Delsarte–Yudin and Cohn–Woo three-point bounds for 13 axes on ℝP³ with the long-range repulsion −r^(3/2)

N = 13 undirected axes in ℝ⁴ act as classical particles. Two at an angle θ have the distance r = sin θ. (As unit quaternions they are orientations of a rigid body, and θ is half the rotation angle.) The energy E sums −r^(3/2) over all 78 pairs, and E₀ is its minimum.

Bounds are rounded outwards (lower ones down, upper ones up). The percentages that pairs and triples leave or close come from the printed bounds, and shares of the slack are rounded so that they add up.

With t = cos²θ, a pair has f(t) = −(1 − t)^(3/4). The zonal polynomials of ℝP³ are P₁ = (4t − 1)/3, P₂ = (16t² − 12t + 1)/5, P₃ = (64t³ − 80t² + 24t − 1)/7, P₄ = (256t⁴ − 448t³ + 240t² − 40t + 1)/9, … By the addition theorem, each structure factor S_k = 1 + (2/13) Σ_pairs P_k(t) is a sum of squares. For h = Σ c_k P_k,
E = 84.5 c₀ − 6.5 h(1) + Σ_pairs (f − h) + 6.5 Σ_(k≥1) c_k S_k,
so E₀ ≥ 84.5 c₀ − 6.5 h(1) if h ≤ f and c₁, c₂, … ≥ 0.

Where should h touch f? The uniform moments are ⟨t^j⟩ = 1/4, 1/8, 5/64, … If S₁ to S_m vanished, a particle's 12 partners would have Σ t^j = 13⟨t^j⟩ − 1 = 9/4, 5/8, 1/64, … up to j = m. Rule m, the Gauss or Radau quadrature for these sums, puts w partners at each root t of a polynomial. As f's derivatives are nonnegative, its Hermite interpolant there is an h ≤ f. Each has c_k ≥ 0, and proves E₀ ≥ 6.5 Σ w f. The last column is the rule's own 1 + Σ w P_(m+1)(t), which no real configuration can make negative. All entries are calculated from the unrounded t and w.
m | polynomial | t (w) | f(t) | lower bound | S_(m+1)
1 | 16t − 3 | 3/16 (12) | −0.8558 | −66.752 | −0.65
2 | t(18t − 5) | 0 (3.9), 5/18 (8.1) | −1.000, −0.7834 | −66.5979 | 1.4
At m = 3, 48t² + 24t − 7 has a root outside (0, 1). Rule 2 has S₄ = 1.7, S₅ = −0.21, S₆ = 1.7, S₇ = 1.0, S₈ = 0.67. Imposing S_k ≥ 0 up to k = 14 gives −66.59672.

For an explicit h of degree 2, round the nodes to 0, 0.3, 0.3 (doubled where h is tangent). Calculated unrounded and shown to 6 decimals, f's divided differences are
order 0: −1, −0.765286, −0.765286
order 1: 0.782381, 0.819949
order 2: 0.125225
h = −1 + 0.782381t + 0.125225t(t − 0.3)
= −1 + 0.744814t + 0.125225t²
= −0.798143 + 0.629049 P₁ + 0.039133 P₂.
Here f − h = t(t − 0.3)² f⁽³⁾(ξ)/6 ≥ 0, h(1) = −0.129961 and E₀ ≥ −66.599.

Could real particles follow rule 2? Call its shells A, B. The polynomials ℓ_a = Σ ℓ_ak P_k that are 1 on shell a and 0 on the others are 0.1 − 2.7 P₁, 0.9 + 2.7 P₁. Sums of their products would be uniform averages, so a pair in shell c, at t, would carry 13 Σ ℓ_ak ℓ_bk P_k(t)/n_k − ℓ_a(1)δ_bc − ℓ_b(1)δ_ac triangles with the other sides a and b, where n_k = 1, 9 counts harmonics. The table uses the unrounded t and ℓ.
ab on c | Gram determinant (best signs) | count
AA on A | 1 | 1.82
AB on A | 0.722 | 1.08
BB on A | 0.444 | 7.02
AA on B | 0.722 | 0.52
AB on B | 0.444 | 3.38
BB on B | 0.459 | 3.72
The counts aren't all integers.

For three distinct particles x, y, z let u = x·y, v = x·z, p = y·z − uv and q = (1 − u²)(1 − v²). The zonal polynomials of the azimuths about x become Q₀ = 1, Q₁ = p, Q₂ = (3p² − q)/2, Q₃ = (5p³ − 3pq)/2, Q₄ = (35p⁴ − 30p²q + 3q²)/8, Q₅ = (63p⁵ − 70p³q + 15pq²)/8, … Averaged over triples, for i, j of the parity of k, M_k[i, j] = 11⟨u^i v^j Q_k⟩ + ⟨u^(i+j) (1 − u²)^k⟩ is positive semidefinite, by the same addition theorem, and the Gram determinant requires q ≥ p². A semidefinite program adds this up to total degree D, and interval arithmetic verifies its bound.
D | moments | nearest shells t (w) with w > 0.06, uncertified | lower bound | seconds
8 | 14 | 0.01 (4.2), 0.28 (7.8) | no gain | 0.3
12 | 33 | 0 (2.7), 0.06 (1.8), 0.28 (7.4), 0.48 (0.1) | −66.59526 | 0.2
16 | 63 | 0.002 (2.3), 0.05 (2.5), 0.29 (7.3) | −66.59465 | 0.7
20 | 107 | 0.003 (3.2), 0.11 (1.9), 0.26 (3.5), 0.32 (3.4) | −66.59417 | 4.7
24 | 168 | 0.005 (3.3), 0.12 (1.6), 0.25 (3.4), 0.32 (3.6) | −66.59409 | 26

The best of 1000 numerical descents has, numerically, 5 kinds of site (4 + 4 + 2 + 2 + 1), with t from 0 to 0.404. Its verified energy gives −66.59409 ≤ E₀ ≤ −66.58682. Random positions average −62.001, so the correlation energy (the amount that the upper bound saves) is 4.586. Pairs alone leave 0.22% of the correlation energy. Triples close 0% of that at D = 8, 14.7% at D = 12, 20.9% at D = 16, 25.8% at D = 20 and 26.6% at D = 24, leaving 0.16%.

At D = 16 the gain over pairs (uncertified) falls to 91% without q ≥ p², 19% without M₁, 2% without M₂, 32% without M₃, 92% without M₄ and 70% without M₅. It stays above 95% without M₀. These tests don't cover the other constraints. At D = 24, S₁ to S₆ are 0, 0.00038, 1.5, 1.5, 0.18, 1.4 in the relaxed optimum (where 0 means under 10⁻⁴) and 9.8×10⁻⁶, 0.0077, 1.6, 1.2, 0.61, 1.2 in the trial. On the trial, the certificate's slack comes from M₅ (37%), penalized triangles (25%), M₂ (13%), M₃ (11%), M₄ (7%) and smaller terms (7%). No pair's slack can exceed the gap, so interval bounds on it show that a ground state has every r ≥ 0.28.